Ground state of 21 particles with the Yukawa repulsion exp(−r)/r on a prolate spheroid

21 identical classical particles lie on the spheroid ρ² + (z/1.5)² = 1 (ρ is the distance from the z axis). Each of the 210 pairs adds v = exp(−r)/r, with r the straight-line distance. Enclose the lowest energy E₀ over all configurations.

Bounds are rounded outwards (lower ones down, upper ones up). Gaps come from the printed bounds.

The tangent in r² at r = 2.17 gives v ≥ 0.13601 − 0.017711r² (rounded outwards). All points lie in a ball of squared radius 2.25, so Σ_pairs r² ≤ 992.25, and E₀ ≥ 10.9. A regular 21-gon at ρ = 1 has the distances 0.298, 0.59, 0.868, 1.127, 1.36, 1.564, 1.732, 1.862, 1.95, 1.994. Unrounded, they give v = 2.490, 0.9408, 0.4839, 0.2877, 0.1886, 0.1339, 0.1021, 0.08347, 0.07298, 0.06824, so E₀ ≤ 101.9.

The best of 600 numerical descents (point group C1), with its particles grouped by place on the meridian, and with distances and energies from the unrounded positions:
particles | ρ | z | azimuths φ (°) | nearest r | Σv within
1 | 0.176 | 1.476 | 205 | 0.808 | 0
1 | 0.588 | 1.213 | 31 | 0.808 | 0
4 | 0.71 to 0.85 | 0.78 to 1.06 | 110 176 239 311 | 0.85 to 0.88 | 1.904
7 | 0.95 to 1 | −0.27 to 0.44 | 0 60 121 170 226 282 326 | 0.9 to 0.95 | 4.383
2 | 0.95 | −0.47 | 24 83 | 0.91 to 0.93 | 0.420
3 | 0.77 to 0.87 | −0.96 to −0.74 | 137 208 270 | 0.84 to 0.89 | 1.051
2 | 0.55 to 0.66 | −1.25 to −1.13 | 60 333 | 0.79 to 0.83 | 0.509
1 | 0.218 | −1.464 | 224 | 0.794 | 0
Pairs between rows add 29.545. The total, verified and rounded up, gives E₀ ≤ 37.82.

Let K(x, x′) = Σ_m K_m(s, s′) cos m(φ − φ′), s being the place on the meridian. If each K_m is a positive semidefinite form in a few functions of s, then Σ_ij K, with i = j included, is a sum of squares. Subtracting it and sharing the one-body terms among the pairs gives E₀ ≥ 210 min [v − 2K(x, x′) + W(x) + W(x′)] with W = −K(x, x)/20. With functions adapted to the trial configuration above, a semidefinite program picks K at sampled positions, and the minimum is then bounded rigorously on small cells that cover all positions. Its dual, the relaxed optimum, is a pair distribution that no configuration need have. The table gives its (uncertified) particle count and mean z in zones cut midway between the rows above, omitting zones with under 0.01 and merging neighbours whose means nearly coincide. Gaps are relative to 21a|v′(a)| = 18.5, with a = 0.884 the median nearest distance.
functions for m = 0, 1, … | relaxed optimum | lower bound | gap | seconds
5 3 1 | 0.91 at 1.48, 0.26 at 1.29, 8.66 at 0.72, 0.85 at 0.4, 8.97 at −0.72, 0.54 at −1.23, 0.81 at −1.49 | 31.03 | 37% | 5.4
6 4 3 2 | 1.68 at 1.47, 0.82 at 1.27, 1.95 at 0.91, 6.29 at 0.44, 5.78 at −0.45, 1.32 at −0.92, 1.53 at −1.17, 1.63 at −1.48 | 35.35 | 13% | 6.4
9 7 5 4 3 1 | 0.99 at 1.42, 1.61 at 1.28, 4.09 at 0.83, 6.84 at 0.05, 0.92 at −0.43, 3.72 at −0.83, 2.04 at −1.27, 0.79 at −1.44 | 37.54 | 1.5% | 8.0
12 10 9 7 6 5 3 2 1 | 0.91 at 1.45, 1.51 at 1.25, 3.5 at 0.9, 7.46 at 0.12, 1.54 at −0.51, 2.84 at −0.83, 2.34 at −1.19, 0.9 at −1.45 | 37.70 | 0.65% | 8.5
13 12 12 11 9 8 7 5 4 3 1 | 0.97 at 1.45, 1.46 at 1.24, 3.35 at 0.91, 7.16 at 0.15, 2.29 at −0.49, 2.55 at −0.86, 2.25 at −1.19, 0.97 at −1.45 | 37.71 | 0.59% | 15

Of the best kernel's gap of 0.11 (with shares from unrounded values), 33% is the trial's Σ_ij K, led by m = 3 (12%), m = 2 (6%) and m = 1 (4%). Passing from sampled positions to whole cells loses 28%, and the rest is pairs above the minimum.

The number n of particles with |z| < 1.5 cos(π/8) ≈ 1.386 is 19 in the trial and 19.14 in the best kernel's relaxed optimum. Adding up the table's zones by their means would give 19.06, but the cut runs through a zone. Once n is fixed, pairs with two, one or no particles there can have separate minima. For n = 19 a new kernel gives 171 × 0.179523 + 38 × 0.179532 + 1 × 0.179661 ≥ 37.70. One more kernel is made for n = 0 to 18 together and one for n = 20 to 21 together (30 s in all), and each n takes the best bound from any kernel, the earlier ones included:
n | E, at least
0 | 37.74
1 to 4 | 37.73
5 to 8 | 37.72
9 to 21 | 37.71
No value of n is ruled out. In all, 37.71 ≤ E₀ ≤ 37.82, a gap of 0.59% against the tangent's 146%.